Spectral gap of a quantum graph with 14 vertices and 19 wires

The wires are AD, CG, EM, FI of length 1; AB, AC, BD, CF, DK, EG, GJ, HK, IJ, KL, LN of length 2; BE, FH, HI, JL of length 4. The Hamiltonian is −d²/dx², with ψ continuous and outgoing slopes that add up to zero at each vertex, so λ₁ = 0. Bound the gap λ₂. Does an extra wire raise it or lower it?

Bounds are rounded outwards (lower ones down, upper ones up). Percentages and ratios come from the printed bounds.

Cutting EM or LN disconnects the graph, so rearrangement compares it only with an interval of the same length 42 (Nicaise): λ₂ ≥ π²/1764 ≥ 0.00559.

From above, take ψ linear on each wire, with A = 6, B = 9, C = 3, D = 5, E = 10, F = −3, G = 4, H = −6, I = −4, J = −3, K = −4, L = −8, M = 11, N = −10.

wire | ℓ | ∫ψ′² | ∫ψ | ∫ψ²
AB | 2 | 9/2 | 15 | 114
AC | 2 | 9/2 | 9 | 42
AD | 1 | 1 | 11/2 | 91/3
BD | 2 | 8 | 14 | 302/3
BE | 4 | 1/4 | 38 | 1084/3
CF | 2 | 18 | 0 | 6
CG | 1 | 1 | 7/2 | 37/3
DK | 2 | 81/2 | 1 | 14
EG | 2 | 18 | 14 | 104
EM | 1 | 1 | 21/2 | 331/3
FH | 4 | 9/4 | −18 | 84
FI | 1 | 1 | −7/2 | 37/3
GJ | 2 | 49/2 | 1 | 26/3
HI | 4 | 1 | −20 | 304/3
HK | 2 | 2 | −10 | 152/3
IJ | 2 | 1/2 | −7 | 74/3
JL | 4 | 25/4 | −22 | 388/3
KL | 2 | 8 | −12 | 224/3
LN | 2 | 2 | −18 | 488/3
all | 42 | 577/4 | 1 | 4630/3

With its mean removed, λ₂ ≤ (577/4)/(4630/3 − 1²/42) = 12117/129638 ≤ 0.09347.

On all such functions, ∫ψ′² − 0.09∫ψ² has the diagonal (1.85, 1.01, 1.85, 1.85, 1.54, 1.54, 1.85, 0.7, 1.54, 1.01, 1.32, 1.01, 0.97, 0.44) and the off-diagonals −1.015 for ℓ = 1, −0.53 for ℓ = 2 and −0.31 for ℓ = 4. Of its pivots 1.85, 0.858, 1.67, 0.394, 1.18, 1.31, 0.362, 0.588, −0.431, 4.05, 1.41, 0.958, 0.139, 0.038, one is negative, so these functions' gap exceeds 0.09. The rest of a general ψ vanishes at the vertices, adds its energy without a cross term, and costs at least π²/16. By Cauchy–Schwarz, 1/λ₂ ≤ 1/0.09 + 16/π², so λ₂ ≥ 0.07854. Dividing the wires into equal elements, the same two arguments give:

length | nodes | lower | upper | width/upper | time
1 | 37 | 0.08641 | 0.08718 | 0.88% | 3 ms
1/2 | 79 | 0.08651 | 0.08671 | 0.23% | 5 ms
1/4 | 163 | 0.086544 | 0.086592 | 0.055% | 10 ms
1/8 | 331 | 0.086550 | 0.086563 | 0.015% | 80 ms

On a wire of length ℓ, a solution of energy k² is fixed by its end values, which allows an exact count. The number of levels below k² is Σ⌊kℓ/π⌋ plus the number of negative Gaussian pivots of the vertex matrix with diagonal Σ cot kℓ and off-diagonals −1/sin kℓ.

Here every kℓ is below π, so only the pivots count.

k | pivots, A to N | count
0.29419 | 6.30, 2.90, 5.69, 1.34, 3.91, 4.43, 1.15, 1.91, −2.03, 11.3, 4.69, 3.21, 0.350, 0.00036 | 1
0.2942 | 6.30, 2.90, 5.69, 1.34, 3.91, 4.43, 1.15, 1.91, −2.03, 11.3, 4.69, 3.21, 0.349, −7.0×10⁻⁵ | 2

The count alone gives 0.0865477 ≤ λ₂ ≤ 0.0865537, and its lower bound is 15 times the first one. The elements' best lower bound is sharper, so in all 0.086550 ≤ λ₂ ≤ 0.0865537.

An extra wire adds both a connection and some length. The same count is repeated for four of the 91 pairs of vertices, starting where the trial ψ differs most.

added | ℓ | trial ψ at its vertices | new λ₂ ≥ | new λ₂ ≤ | change of midpoint
MN | 1 | 11, −10 | 0.10210 | 0.10211 | +18%
MN | 3 | 11, −10 | 0.095656 | 0.095657 | +11%
MN | 8 | 11, −10 | 0.062320 | 0.062321 | −28%
BF | 1 | 9, −3 | 0.10131 | 0.10132 | +17%
BF | 3 | 9, −3 | 0.096127 | 0.096129 | +11%
BF | 8 | 9, −3 | 0.082799 | 0.082800 | −4.3%
BC | 1 | 9, 3 | 0.090683 | 0.090684 | +4.8%
BC | 3 | 9, 3 | 0.084913 | 0.084914 | −1.9%
BC | 8 | 9, 3 | 0.070079 | 0.070080 | −19%
HL | 1 | −6, −8 | 0.084428 | 0.084429 | −2.5%
HL | 3 | −6, −8 | 0.079751 | 0.079752 | −7.9%
HL | 8 | −6, −8 | 0.064576 | 0.064577 | −25%

Among these, the largest rise is 18%, for MN of length 1, and the largest fall is 28%, for MN of length 8.